The two lowest [3,1]P° levels of four electrons on a many-valley donor of charge 10, by Lehmann's method

In an isotropic effective-mass model, four electrons with spin and valley labels are bound to a fixed charge Z = 10. In the continuum and in effective hartree, H = Σᵢ(pᵢ²/2 − 10/rᵢ) + Σᵢ<ⱼ 1/rᵢⱼ. The sector [3,1]P° has an orbital function of Young symmetry [3,1] (three electrons can share an orbital, but not four), L = 1 and odd parity, with multiplets at E₁ ≤ E₂ ≤ …. Enclose E₁ and E₂.

Bounds and ranges are rounded outwards (lower ends down, upper ends up), with c and η rounded up. Gaps and the last table's ranges come from the printed numbers.

For a large nuclear charge Z, first-order perturbation theory gives:
order as Z → ∞ | configuration | energy | at Z = 10
1 | 1s³2p | −(13/8)Z² + 2.5863Z | −136.64
2 | 1s³3p | −(14/9)Z² + 2.1969Z | −133.59
3 | 1s³4p | −(49/32)Z² + 2.0577Z | −132.55

Lehmann's method needs a proved count of the [3,1]P° levels below some ρ. Bazley's inequality 1/r₁₂ ≥ P(P r₁₂ P)⁻¹P gives solvable Hamiltonians below H, where P projects on pairs from a set of hydrogenic and compact Slater-type orbitals. All omitted orbitals of each l are lowered to the first of them (marked ≥) and feel no repulsion, so the lowest state that uses one is infinitely degenerate, and caps every bound.
orbitals | states | cap (core + omitted orbitals) | E₁ ≥ | E₂ ≥ | E₃ ≥
no repulsion | – | – | −162.5 | −155.556 | −153.125
1s, 2p–4p | 48 | [3]S + ≥5p at −138.200 | −142.917 | −139.130 | −138.200
1s, 2p–5p + 2 compact | 430 | [3]S + ≥6p at −134.918 | −140.182 | −136.439 | −135.148
1s, 2p–5p + 5 compact | 2028 | [3]S + ≥6p at −134.098 | −139.241 | −135.586 | −134.319
1s, 2p–5p + 9 compact | 7498 | [3]S + ≥6p at −133.846 | −138.889 | −135.303 | −134.056
1s, 2p–5p + 14 compact | 23394 | [3]S + ≥6p at −133.744 | −138.730 | −135.179 | −133.944
1s, 2p–6p + 14 compact | 29592 | [3]S + ≥7p at −133.376 | −138.727 | −135.174 | −133.939

From above, 500 Gaussians exp(−Σ aᵢⱼ rᵢ·rⱼ) times one component of a vector u, with u linear in the rᵢ, projected on [3,1]P°, give E₁ ≤ −138.35369 and E₂ ≤ −134.82859. E₁ and E₂ are at least 3.1 apart; E₂ and E₃ are at least 0.88 apart. So exactly two levels lie below ρ = −133.939.

If (H − x)(H − ρ)/(H + c) is negative on a j-dimensional trial space, with H + c > 0, at least j levels lie between x and ρ. For normalized Ritz vectors ψᵢ with values Uᵢ, the inverse is needed only on Rᵢ = (H − Uᵢ)ψᵢ, and only from above (Goerisch). Split H into kinetic and potential energy, T + V. In this sector H ≥ −138.727, so a dilation gives 0.84T + V ≥ −138.727/0.84. Hence H + c ≥ 0.16(T + 40) for c = 171.6 ≥ 0.16 × 40 + 138.727/0.84. Heat kernels then give a matrix η ≥ ⟨Rᵢ,(T + 40)⁻¹Rⱼ⟩. As (ρ + c)/0.16 ≤ 236, level i loses about 236ηᵢᵢ/(ρ − Uᵢ) while that is well below the spacings. Otherwise a higher vector's loss can drag down the levels beneath it. The proved bounds solve the whole 2×2 problem, in ball arithmetic.
15 Gaussians (2.2 s):
  U₁ = −138.118, ‖R₁‖² = 2430, η₁₁ = 0.180, proved E₁ ≥ −156.7
  U₂ = −134.641, ‖R₂‖² = 2410, η₂₂ = 0.162, proved E₂ ≥ −145.8
50 Gaussians (9.0 s):
  U₁ = −138.337, ‖R₁‖² = 803, η₁₁ = 0.0145, proved E₁ ≥ −139.193
  U₂ = −134.812, ‖R₂‖² = 797, η₂₂ = 0.0123, proved E₂ ≥ −137.74
180 Gaussians (92 s):
  U₁ = −138.3532, ‖R₁‖² = 211, loss ≈ 236 × 4.73×10⁻⁴/4.41 = 0.025, proved E₁ ≥ −138.3786
  U₂ = −134.828, ‖R₂‖² = 209, loss ≈ 236 × 4.67×10⁻⁴/0.889 = 0.12, proved E₂ ≥ −134.952
500 Gaussians (860 s):
  U₁ = −138.35369, ‖R₁‖² = 52.2, loss ≈ 236 × 2.24×10⁻⁵/4.41 = 0.0012, proved E₁ ≥ −138.35490
  U₂ = −134.82859, ‖R₂‖² = 49.7, loss ≈ 236 × 2.44×10⁻⁵/0.890 = 0.0065, proved E₂ ≥ −134.83504

Lower bounds with 500 Gaussians, and gaps relative to binding energies of about 6.30 and 2.78:
method | E₁ | E₂
comparison Hamiltonian | −138.727 (5.9%) | −135.174 (12%)
Lehmann without the weight 1/(H + c) | −190.7 (831%) | −150.2 (553%)
one vector, ρ = the next comparison level | −138.35530 (0.026%) | −134.83504 (0.23%)
one vector, ρ = the bound just proved for the level above | −138.35517 (0.023%) | −134.83504 (0.23%)
both vectors together | −138.35490 (0.019%) | −134.83504 (0.23%)
For E₁, moving ρ from −135.174 to −133.939 by including the higher vector narrows the gap by a factor of 1.3.

The [3,1]P° continuum starts at the lowest [3]S level of three electrons, which a separate calculation puts in [−132.0533, −132.0532]. The best enclosures follow, with each binding energy also written as 24.5/ν². The last two columns are the trial states', and uncertified.
i | Eᵢ | Eᵢ − E₁ | binding | ν | ⟨Σrᵢ⟩ | repulsion
1 | [−138.35490, −138.35369] | 0 | [6.3003, 6.3017] | [1.97176, 1.97198] | 1.18 | 22.40
2 | [−134.83504, −134.82859] | [3.5186, 3.5264] | [2.7752, 2.7819] | [2.9676, 2.9713] | 2.23 | 19.48